Branching on symmetry in a 2-RDM bound: one C=O bond and two lone pairs of cyclopropanone with its O–C2 bond stretched to 1.35 Å

Cyclopropanone (C₃H₄O, SMILES O=C1CC1, with its heavy atoms numbered from the left), with its O–C2 bond stretched from 1.19 to 1.35 Å. Its heavy atoms lie in the yz plane. We keep 8 electrons in 6 localized RHF/6-31G orbitals, and freeze the other 22. Filled in the mean field: 1 = s(O), 2 = σ(O–C2), 3 = py(O), 4 = πx(O–C2). Empty: 5 = πx*(O–C2), 6 = σ*(O–C2).

H = Σ h_pq E_pq + ½ Σ (pq|rs)(E_pq E_rs − δ_qr E_ps), where E_pq = a_p†a_q + b_p†b_q, and a and b annihilate up and down electrons. Our bounds are for this finite model, defined by these rounded integrals, with h_pq = h_qp, (pq|rs) = (qp|rs) = (rs|pq) and all others zero. All energies are in millihartree.
h11 = −5292, h22 = −5199, h33 = −4865, h44 = −4380, h55 = −3461, h66 = −3973, h12 = −432, h16 = −86, h26 = −852, h45 = −891
(11|11) = 861, (11|22) = 550, (11|33) = 725, (11|44) = 596, (11|55) = 453, (11|66) = 564, (22|22) = 804, (22|33) = 615, (22|44) = 583, (22|55) = 546, (22|66) = 725, (33|33) = 752, (33|44) = 577, (33|55) = 456, (33|66) = 593, (44|44) = 566, (44|55) = 491, (44|66) = 561, (55|55) = 549, (55|66) = 548, (66|66) = 702
(12|12) = 25, (13|13) = 123, (14|14) = 84, (15|15) = 49, (16|16) = 53, (23|23) = 52, (24|24) = 59, (25|25) = 28, (26|26) = 188, (34|34) = 27, (35|35) = 12, (36|36) = 30, (45|45) = 153, (46|46) = 29, (56|56) = 41
(11|12) = −3, (11|16) = −64, (11|26) = 172, (11|45) = 209, (22|12) = 41, (22|16) = 77, (22|26) = 64, (22|45) = 52, (33|12) = 42, (33|16) = 11, (33|26) = 166, (33|45) = 167, (44|12) = 30, (44|16) = 24, (44|26) = 88, (44|45) = 108, (55|12) = 7, (55|16) = 42, (55|26) = −22, (55|45) = −21, (66|12) = 25, (66|16) = 57, (66|26) = 57, (66|45) = 48
(12|16) = 26, (12|26) = 35, (12|45) = 21, (13|23) = 47, (13|36) = 24, (14|15) = 62, (14|24) = 35, (14|25) = 15, (14|46) = 16, (14|56) = 15, (15|24) = 31, (15|25) = 4, (15|46) = 6, (15|56) = 19, (16|26) = −12, (16|45) = −22, (23|36) = 30, (24|25) = −4, (24|46) = 8, (24|56) = 42, (25|46) = 26, (25|56) = −13, (26|45) = 132, (34|35) = 17, (46|56) = −2

We want a narrow window on the energy E of the lowest singlet. Does symmetry help more than further positivity conditions? The variational 2-RDM (two-electron reduced density matrix) lower bound, or bootstrap, is a semidefinite program. Its unknowns are the one- and two-body moments (expectation values), and it minimizes ⟨H⟩ under conditions that the true state meets. The moments that it finds, the minimizer, need not be those of any state. They can be taken real, and averaged over spin rotations and the changes of orbitals' signs that leave H unchanged. We start with the sum rules ⟨N⟩ = 8, ⟨E_pq N⟩ = 8⟨E_pq⟩ and ⟨S²⟩ = 0, and with ⟨O†O⟩ ≥ 0 for every O that removes two electrons (the P condition), adds two (Q) or moves one (G). Our plan from the start is to branch on a symmetry. In the first step we compare that with some cheap conditions, and then we set a target for the gap. At each later step we try further conditions, going on to larger ones, up to a limit, if none gains much. We shortlist them by their results, and from that list keep the cheapest that meets the target, or else the cheapest that gains at least two thirds as much as the best.

For orbital 1, say, α1 = a1†a1, β1 = b1†b1, α1′ = 1 − α1, n1 = E11, m1 = 2 − n1, S1 is its spin, and z1, s1 and d1 project on zero, single and double occupation. A configuration lists the number of electrons in each orbital. The upper bound comes from a trial state, here the lowest singlet eigenvector, at −22722.470. Its main configurations, with their weights rounded down, are 222200 93.7%, 222020 2.9%, 212111 1.5%, 222110 0.71%, 202202 0.52%, 122111 0.19%. Numbers are computed in floating point unless they are called proved. Proved bounds are rounded outwards. Unproved energies and gains can be off by 1 in their last digit, as we round them so that they add up. Working uses the printed numbers, an expectation value given without working uses the unrounded moments, and a 0 may be a small number rounded.

Step 1. P, Q and G give −22725.473, which leaves a gap of 3.003. We show a few of the moments, rounded, in units of 10⁻⁵. We mostly pick ones that differ a lot from the trial state's, or that a test below depends on.
moment | meaning | trial state | minimizer
m4 | holes in πx(O–C2) | 8665 | 9207
n5 | electrons in πx*(O–C2) | 8790 | 9420
z3 | py(O) empty | 35 | 65
m4n5 | holes in πx(O–C2) times electrons in πx*(O–C2) | 14790 | 16076
S3·S5 | spin correlation of py(O) and πx*(O–C2) | 0 | −48
E62² | a pair from σ(O–C2) to σ*(O–C2) | −14818 | −15736
E62E54 | electrons from σ(O–C2) to σ*(O–C2) and from πx(O–C2) to πx*(O–C2) | −22117 | −23462
Against the trial state, the minimizer changes the terms of H that move no electrons by +5.85. Among the others, it saves most on moving two electrons from σ(O–C2) and πx(O–C2) to πx*(O–C2) and σ*(O–C2) (−3.79), then a pair from σ(O–C2) to σ*(O–C2) (−1.73), then an electron from πx(O–C2) to πx*(O–C2) (−1.48).

To find the numbered tests, we scan thousands of simple inequalities at the minimizer, and pick a few that it breaks, favouring short ones with a large estimated gain.

(1) The spin of py(O) can't pair fully with πx(O–C2) and πx*(O–C2) at once. They have spin j ≤ 1, and its product with a spin ½ is at least −(j + 1)/2. So S3·(S4 + S5) ≥ −s3.
⟨s3 + S3·S4 + S3·S5⟩ = 33 + (−10) + (−48) = −25, which is impossible. The trial state gives 0.

Erdahl's T1 condition is ⟨O†O + OO†⟩ ≥ 0 for any sum O of products of three annihilators. The three-body terms cancel. T2 is like T1, but for products of a creator followed by two annihilators. T2′ extends T2 by letting each of its two squares add its own single annihilators, on any of the same orbitals, to O. Braces limit O to some orbitals. Three sets in braces give the orbitals for each of O's three factors. Doublet or quartet limits O to that spin.
A condition's cost is its number of Lagrange multipliers: one for an equation or inequality, and r(r + 1)/2 for each spin block with r rows, which makes 2034 for P, Q and G. Its least eigenvalue is that of its matrix at the current minimizer, in the moments' units, with a row for each distinct product of operators. Its gain is the rise in the bound when we add it and solve again.
To search for good orbitals for a type of condition, we estimate the gains of many choices, solve with up to three of the most promising, and list the best. Other candidates may just take the orbitals of a numbered test. In all we solve with 13 conditions, and list 6.
condition | cost | least eigenvalue | gain
(1) alone | 1 | – | 0.030
(1) for every choice of orbitals | 60 | – | 0.030
T2′ on {3,5} | 81 | −15 | 0.024
T1 on {4,5}{4,5}{1,2,6} | 84 | −266 | 0.384
quartet T2 on {1,2,4,6}†{2,5,6}{4,5,6} | 300 | −209 | 0.947
T2 on {2,6}†{2,4}{4,5,6} | 308 | −228 | 0.339

Now consider symmetry. Every term of H changes the number of electrons in {3}, {4,5} or {1,2,6} by an even amount, so an eigenstate can be taken to have a definite parity there, which is that of the number of singly occupied orbitals.
{3} is even in the trial state, which requires −s3 = 0. The minimizer has ⟨−s3⟩ = −33, which shows that it mixes in the other parity.
{4,5} is even in the trial state, which requires −s4 + s5 = 0. The minimizer has ⟨−s4 + s5⟩ = −2376 + 2353 = −23, which shows that it mixes in the other parity.
{1,2,6} is even in the trial state, which requires four inequalities. The minimizer does worst on s1 + s2 − s6 ≥ 0, with ⟨s1 + s2 − s6⟩ = 256 + 1722 − 1865 = 113, which passes this test.

We can ask that a few orbitals have a positive reduced density matrix, with only the electron numbers and spins that the other orbitals can complete. Its higher moments are new unknowns, shared with any other condition on those orbitals.
We can add the density matrix of such a set with both parities, or branch: solve once with only its even states and once with only its odd ones, and take the lower of the two bounds.
orbitals | both parities | even | odd | gain
{3} | −22725.473 | −22725.432 | −22529.079 | 0.041
{4,5} | −22725.473 | −22725.396 | −22530.732 | 0.077
{1,2,6} | −22725.151 | −22725.087 | −22315.395 | 0.386
As planned, we branch. Going by the table, we pick {1,2,6}, which gains less than the best of the conditions above, even though we put a low cap on their cost. The density matrix with both parities already gives 0.322 of that gain. Adding all of T1 instead would gain 1.465 at a cost of 2695. The odd branch is already above the trial state, so only the even one needs more work, and its gap is 2.617. We set a target of 0.5. From now on, a density matrix keeps only the states that can occur in that branch.

Step 2.
moment | meaning | trial state | minimizer
n5 | electrons in πx*(O–C2) | 8790 | 9435
z3 | py(O) empty | 35 | 65
m4n5 | holes in πx(O–C2) times electrons in πx*(O–C2) | 14790 | 16197
S2·S3 | spin correlation of σ(O–C2) and py(O) | 0 | 22
E62E54 | electrons from σ(O–C2) to σ*(O–C2) and from πx(O–C2) to πx*(O–C2) | −22117 | −23451

The negative eigenvalues of the whole T1 matrix, over spin orbitals, add up to −2264 in those units, with most weight on products of the orbitals 456 (21%), 245 (19%), 256 (10%) and 255 (8%). Those of T2 add up to −16170, led by 5†45 (6%), 4†45 (6%), 4†25 (5%) and 2†45 (5%).

(2) An odd number of electrons in πx*(O–C2) leaves a net spin. With Y = n5 − 1 and T = 2 S3 + S5, Y + 2Tz is odd, so its square is at least 1, and averaging over rotations gives 3Y² + 4T² ≥ 3.
⟨Y²⟩ = ⟨1 − n5 + 2 d5⟩ = 100000 − 9435 + 2(3575) = 97715
⟨T²⟩ = ⟨3 s3 + ¾ s5 + 4 S3·S5⟩ = 3(23) + ¾(2285) + 4(−42) ≈ 1615
⟨3Y² + 4T² − 3⟩ = 3(97715) + 4(1615) − 300000 = −395, which is impossible. The trial state gives 0.

(3) The spin of σ(O–C2) can couple to py(O) only while that holds one electron, and S2·S3 is −¾ in a singlet and ¼ in a triplet. So S2·S3 ≤ ¼ s3.
⟨¼ s3 − S2·S3⟩ = ¼(23) − 22 = −16.25, which is impossible. The trial state gives 0.

(4) This tests the amplitude for moving an electron from πx(O–C2) to πx*(O–C2) with the T2 operators u = E25a4, v = E24a4 and w = E65a4, writing (u,v) for ⟨u†v + vu†⟩.
(u,u) = ⟨m4 − ½ m2m4 + ½ m2n5 − ½ m4n5 − 2 S2·S5⟩ = 9195 − ½(2132) + ½(2285) − ½(16197) − 2(417) = 339
(v,v) = ⟨½ m2 + z4 − ½ m2m4⟩ = ½(3064) + 3457 − ½(2132) = 3923
(w,w) = ⟨n5 − ½ m4n5 + ½ m4n6 − ½ n5n6 − 2 S5·S6⟩ = 9435 − ½(16197) + ½(2370) − ½(2572) − 2(−617) = 2469.5
(u,v) = ⟨−½ E54m4 + ½ E52E24⟩ = −½(3013) + ½(339) = −1337
(u,w) = ⟨½ E62m4 + E52E65⟩ = ½(2249) + (−826) = 298.5
(v,w) = ⟨½ E42E65⟩ = ½(−5141) = −2570.5
For O = 5u + 3v + 2w, (O,O) = 25(339) + 9(3923) + 4(2469.5) + 30(−1337) + 20(298.5) + 12(−2570.5) = −11326, which is impossible. The trial state gives 6770.

A triangle inequality says that the probabilities of an occupation pattern on three spin orbitals and of its opposite have a nonnegative sum. A density matrix has a row for each allowed state. Higher moments are chosen to make the least eigenvalue as large as possible, even where kept conditions share them.
We solve with 17 conditions, and list 12.
condition | cost | least eigenvalue | gain
(2) alone | 1 | – | 0.032
(4) with any coefficients | 6 | −302 | 0.120
density matrix of {2,3} | 15 | −8.3 | 0.035
(2) for every choice of orbitals | 30 | – | 0.033
(3) for every choice of orbitals | 30 | – | 0.033
T1 on {4,5,6} | 37 | −31 | 0.006
T2 on {1,2,6}†{4}{4,5} | 51 | −313 | 0.218
quartet T1 | 210 | 7.5 | 0.000
quartet T2 on {1,2,4,5}†{2,5,6}{4,5,6} | 300 | −316 | 0.826
quartet T2 on {1,2,4,6}†{2,5,6}{4,5,6} | 300 | −245 | 0.858
T2′ on {2,4,5}†{4}{2,5,6} | 396 | −221 | 0.222
all triangle inequalities | 440 | −16 | 0.033
We keep quartet T2 on {1,2,4,6}†{2,5,6}{4,5,6}, and the gap falls to 1.759.

Step 3. The unit is now 10⁻⁴.
moment | meaning | trial state | minimizer
d5 | πx*(O–C2) doubly occupied | 319 | 338
n5 | electrons in πx*(O–C2) | 879 | 914
n6 | electrons in σ*(O–C2) | 325 | 347
S2·S5 | spin correlation of σ(O–C2) and πx*(O–C2) | 35 | 41
E62E54 | electrons from σ(O–C2) to σ*(O–C2) and from πx(O–C2) to πx*(O–C2) | −2212 | −2328

The negative eigenvalues of T1 add up to −54, led by 456 (19%), 256 (19%), 245 (13%) and 266 (7%). Those of T2 add up to −508, led by 5†45 (9%), 4†45 (7%), 4†25 (6%) and 5†56 (5%).

(5) This tests the spins and occupations of σ(O–C2), πx(O–C2) and πx*(O–C2) with the T2 operators u = b5†a4a5, v = b2†a2a4, w = b3†a3a4 and x = b2†a2a5.
(u,u) = ⟨α4α5β5′ + α4′α5′β5⟩ = ⟨½ n5 − d5 + ⅔ S4·S5⟩ = 12
(v,v) = ⟨α2β2′α4 + α2′β2α4′⟩ = ⟨½ m2 − z2 + ⅔ S2·S4⟩ = 47
(w,w) = ⟨α3β3′α4 + α3′β3α4′⟩ = ⟨½ m3 − z3 + ⅔ S3·S4⟩ = 0
(x,x) = ⟨α2β2′α5 + α2′β2α5′⟩ = ⟨½ m2 − z2 + ⅔ S2·S5⟩ = 115
(u,v) = ⟨a2†b5†b2a5⟩ = ⟨−⅔ S2·S5⟩ = −27
(u,w) = ⟨a3†b5†b3a5⟩ = ⟨−⅔ S3·S5⟩ = 0
(u,x) = ⟨−a2†b5†b2a4⟩ = ⟨⅙ E54m2 − ⅓ E52E24⟩ = −6
(v,w) = ⟨−a2†b3†b2a3⟩ = ⟨⅔ S2·S3⟩ = 0
(v,x) = ⟨−a5†a4α2′ + a5†a4β2′⟩ = ⟨⅙ E54m2 − ⅓ E52E24⟩ = −6
(w,x) = 0
For O = 11u + 6v − 6w + x, (O,O) = 121(12) + 36(47) + 36(0) + 115 + 132(−27) − 132(0) + 22(−6) − 72(0) + 12(−6) − 12(0) = −509, which is impossible. The trial state gives 160. Mixing in 509/669 ≈ 76% of the trial state would repair it, so alone it can close at most that much of the gap.

We solve with 24 conditions, and list 12. From a long list like this one we also drop some at random, but never the best of all.
condition | cost | least eigenvalue | gain
(5) alone | 1 | – | 0.043
(5) with any coefficients | 10 | −3.2 | 0.050
T1 on {1,2,5,6} | 220 | −3.5 | 0.024
T2′ on {2,4,5}†{2}{2,4,5} | 252 | −6.6 | 0.028
density matrices of {1,2,3}, {2,4,5}, {3,4,5} and {4,5,6} | 289 | −1.2 | 0.199
quartet T2 on {1,2,4,5}†{2,5,6}{4,5,6} | 300 | −5.5 | 0.159
quartet T2 on {1,2,5,6}†{2,5,6}{4,5,6} | 300 | −5.5 | 0.152
T2 on {4,5}†{4,5}{1,2,6} | 378 | −8.6 | 0.143
all triangle inequalities | 440 | −0.16 | 0.000
quartet T2 on {2,4,5,6}†{1,4,5,6}{2,4,5,6} | 820 | −8.3 | 0.437
T1 on {1,2,4,5,6} | 875 | −7.6 | 0.216
T2′ on {1,2,4,5}†{5,6}{1,5,6} | 981 | −5.0 | 0.321
We keep quartet T2 on {2,4,5,6}†{1,4,5,6}{2,4,5,6}, and the gap falls to 1.322.

Step 4. The unit is now 10⁻⁵.
moment | meaning | trial state | minimizer
n6 | electrons in σ*(O–C2) | 3251 | 3446
z3 | py(O) empty | 35 | 46
S2·S3 | spin correlation of σ(O–C2) and py(O) | 0 | 11
S2·S6 | spin correlation of σ(O–C2) and σ*(O–C2) | −962 | −1053
E62E54 | electrons from σ(O–C2) to σ*(O–C2) and from πx(O–C2) to πx*(O–C2) | −22117 | −23279
Against the trial state, the minimizer changes the terms of H that move no electrons by +3.47. Among the others, it saves most on moving two electrons from σ(O–C2) and πx(O–C2) to πx*(O–C2) and σ*(O–C2) (−2.66).

The negative eigenvalues of T1 add up to −120, led by 266 (31%), 456 (15%), 455 (12%) and 255 (8%). Those of T2 add up to −2203, led by 4†45 (7%), 5†45 (7%), 5†46 (5%) and 4†25 (5%).

(6) W = S3·S5 − S2·S3 vanishes unless py(O) has an unpaired electron. If only orbital 5 has one too, W ≥ −¾, and if only 2 has, W ≥ −¼. If both have, W is 0 in the quartet and ±½√3 in the doublets. So, rounding down, W ≥ −⅞ s3.
⟨⅞ s3 + S3·S5 − S2·S3⟩ = ⅞(12) + (−18) − 11 = −18.5, which is impossible. The trial state gives 0.

(7) This tests the spins and occupations of σ(O–C2) and py(O) with the T2′ operators u = a3E32, v = m3a2, w = a3E36 and x = m3a6.
(u,u) = ⟨m3 − z3 − 2 S2·S3⟩ = 103 − 46 − 2(11) = 35
(v,v) = ⟨m3 + 2 z3⟩ = 103 + 2(46) = 195
(w,w) = ⟨m3 − z3 − 2 S3·S6⟩ = 103 − 46 − 2(1) = 55
(x,x) = ⟨m3 + 2 z3⟩ = 103 + 2(46) = 195
(u,v) = ⟨½ m3 + z3⟩ = ½(103) + 46 = 97.5
(u,w) = ⟨−½ E62m3 + E63E32⟩ = −½(13) + (−1) = −7.5
(u,x) = 0
(v,w) = 0
(v,x) = 0
(w,x) = ⟨½ m3 + z3⟩ = ½(103) + 46 = 97.5
For O = 6u − 3v + 2w − x, (O,O) = 36(35) + 9(195) + 4(55) + 195 − 36(97.5) + 24(−7.5) − 12(0) − 12(0) + 6(0) − 4(97.5) = −650, which is impossible. The trial state gives 0.

We solve with 28 conditions, and list 12.
condition | cost | least eigenvalue | gain
(6) alone | 1 | – | 0.012
(7) with any coefficients | 10 | −12 | 0.010
density matrix of {2,3,6} | 80 | −3.2 | 0.040
density matrix of {2,3,5} | 80 | −2.1 | 0.037
quartet T1 | 210 | 10 | 0.000
density matrix of {2,4,5,6} | 364 | −3.7 | 0.332
density matrices of {1,2,3,6} and {2,4,5,6} | 523 | −6.9 | 0.362
T2 on {3,4,5}†{3,5}{2,5,6} | 681 | −11 | 0.011
T2′ on {1,2,4,5}†{5,6}{1,5,6} | 981 | −21 | 0.119
quartet T2 | 4095 | −24 | 0.172
T2 on {1,2,4,5,6}†{2,4,5,6}{1,2,4,5,6} | 8535 | −89 | 0.700
T2′ on {1,2,4,5,6} | 10455 | −179 | 1.089
We keep T2′ on {1,2,4,5,6}, and the gap falls to 0.233.

That meets the target. Without branching, the same additions and the density matrix of {1,2,6} with both parities would leave 0.238. For comparison, the even branch would leave 1.327 with all of T1 at a cost of 2695, or 0.128 with all of T2′ at a cost of 30201.

For the conditions that we kept, the Lagrange multipliers write H as a constant plus terms with nonnegative expectation values (a sum-of-squares certificate, too long to print). Rounding them and the trial state, checking in exact arithmetic and rounding the result outwards proves that the odd branch is at least −22315.396, and that −22722.704 ≤ E ≤ −22722.470.
Evaluating the certificate in the trial state shows where the remaining gap is, rounded so as to add up: 0.009 in P, 0.017 in Q, 0.011 in G, 0.002 in the density matrix of {1,2,6} and 0.194 in T2′ on {1,2,4,5,6}. The other conditions have under 0.001 each.